Hydrogen in a spherical cavity with a harmonic potential and a Robin wall: local-energy bounds

In atomic units, H = −½∇² − 1/r + 0.125r² acts in the 3D continuum region r < 3, with ∂ψ/∂r = −½ψ at r = 3. Bound E, the second level with ℓ = 2, from both sides. Levels are counted within that sector.

Bounds are rounded outwards (lower ones down, upper ones up). Gaps come from the printed numbers.

Put r = 3x and write the radial function as r² f(x). On 0 < x < 1,
  Hf = [−4x f″ − 24f′ − (24 − 81x³)f]/(72x).
The boundary condition is f′(1) = −(7/2)f(1). Any such f with one simple node and a bounded local energy e = Hf/f is the second eigenfunction of H − e, with eigenvalue 0, so E lies between the extremes of e. The node is put at x = 3/4. For e to stay finite, f needs f′(0) = −f(0) (the cusp) and f″(3/4) = −8f′(3/4).

The simplest choice is f = 81 − 81x − 270x² + 444x³ − 176x⁴ = (3 − 4x)(27 + 9x − 78x² + 44x³). Then e = (1896 − 1488x + 377x² + 243x³ − 2106x⁴ + 1188x⁵)/(648 + 216x − 1872x² + 1056x³), which is least at x = 1 and greatest near x = 0.87, so 55/24 ≤ E ≤ 3.79.

Degree 6 allows:
  f = (3 − 4x)(27 + 9x − 78x² + 20x³ + 48x⁴ − 24x⁵) = 81 − 81x − 270x² + 372x³ + 64x⁴ − 264x⁵ + 96x⁶,
  f′ = −81 − 540x + 1116x² + 256x³ − 1320x⁴ + 576x⁵,
  f″ = −540 + 2232x + 768x² − 5280x³ + 2880x⁴,
  72x·Hf = 17064x − 29232x² − 11583x³ + 44703x⁴ − 40878x⁵ + 27828x⁶ + 5184x⁷ − 21384x⁸ + 7776x⁹,
  e = (632 − 240x − 749x² + 657x³ − 638x⁴ + 180x⁵ + 432x⁶ − 216x⁷)/(216 + 72x − 624x² + 160x³ + 384x⁴ − 192x⁵).
Expand both polynomials in x^j(1 − x)^(7 − j):
j | numerator | denominator | ratio
0 | 632 | 216 | 2.93
1 | 4184 | 1584 | 2.64
2 | 11083 | 4344 | 2.55
3 | 15432 | 5680 | 2.72
4 | 11820 | 3784 | 3.12
5 | 4390 | 1296 | 3.39
6 | 745 | 232 | 3.21
7 | 58 | 16 | 3.63
The denominators are positive, so f has no other zero and e is a weighted mean of the ratios. Rows 2 and 7 prove 2.55 ≤ E ≤ 3.63.

The next level in the sector is Δ ≈ 3.13 higher. Polynomials that share a numerical solution's node, near x = 0.7253, are fitted to flatten e about its energy. Checked exactly, they give:
degree | lower | upper | gap/Δ | seconds
6 | 2.89 | 3.16 | 0.086 | 0.01
8 | 2.990 | 3.010 | 0.0064 | 0.02
10 | 2.99833 | 2.99922 | 2.8e-4 | 0.03
12 | 2.998746 | 2.998776 | 9.6e-6 | 0.04
15 | 2.99876127 | 2.99876139 | 3.8e-8 | 0.08

At E ≈ 2.999 the eigenfunction's series begins 1 − x − 3.43x² + 3.11x³ + 5.18x⁴ − 4.38x⁵, and f/81 begins 1 − x − 3.33x² + 4.59x³ + 0.790x⁴ − 3.26x⁵. The printed f of degree 6 has ⟨r⟩ ≈ 1.827, against 1.863 for the eigenfunction (both uncertified). Its bounds are 0.35 Δ apart, while its mean energy is only 0.0028 Δ below E (from unrounded values). With the node held at 3/4, the fit of degree 15 gives only 2.71 ≤ E ≤ 3.53, a gap of 0.26 Δ.

Local-energy bounds on the lowest level at four values of ℓ:
ℓ | lower | upper
0 | −0.2739 | −0.2738
1 | 0.5730 | 0.5731
2 | 1.1741 | 1.1742
3 | 1.8204 | 1.8205
So E lies above the lowest levels of ℓ = 0, 1, 2 and 3.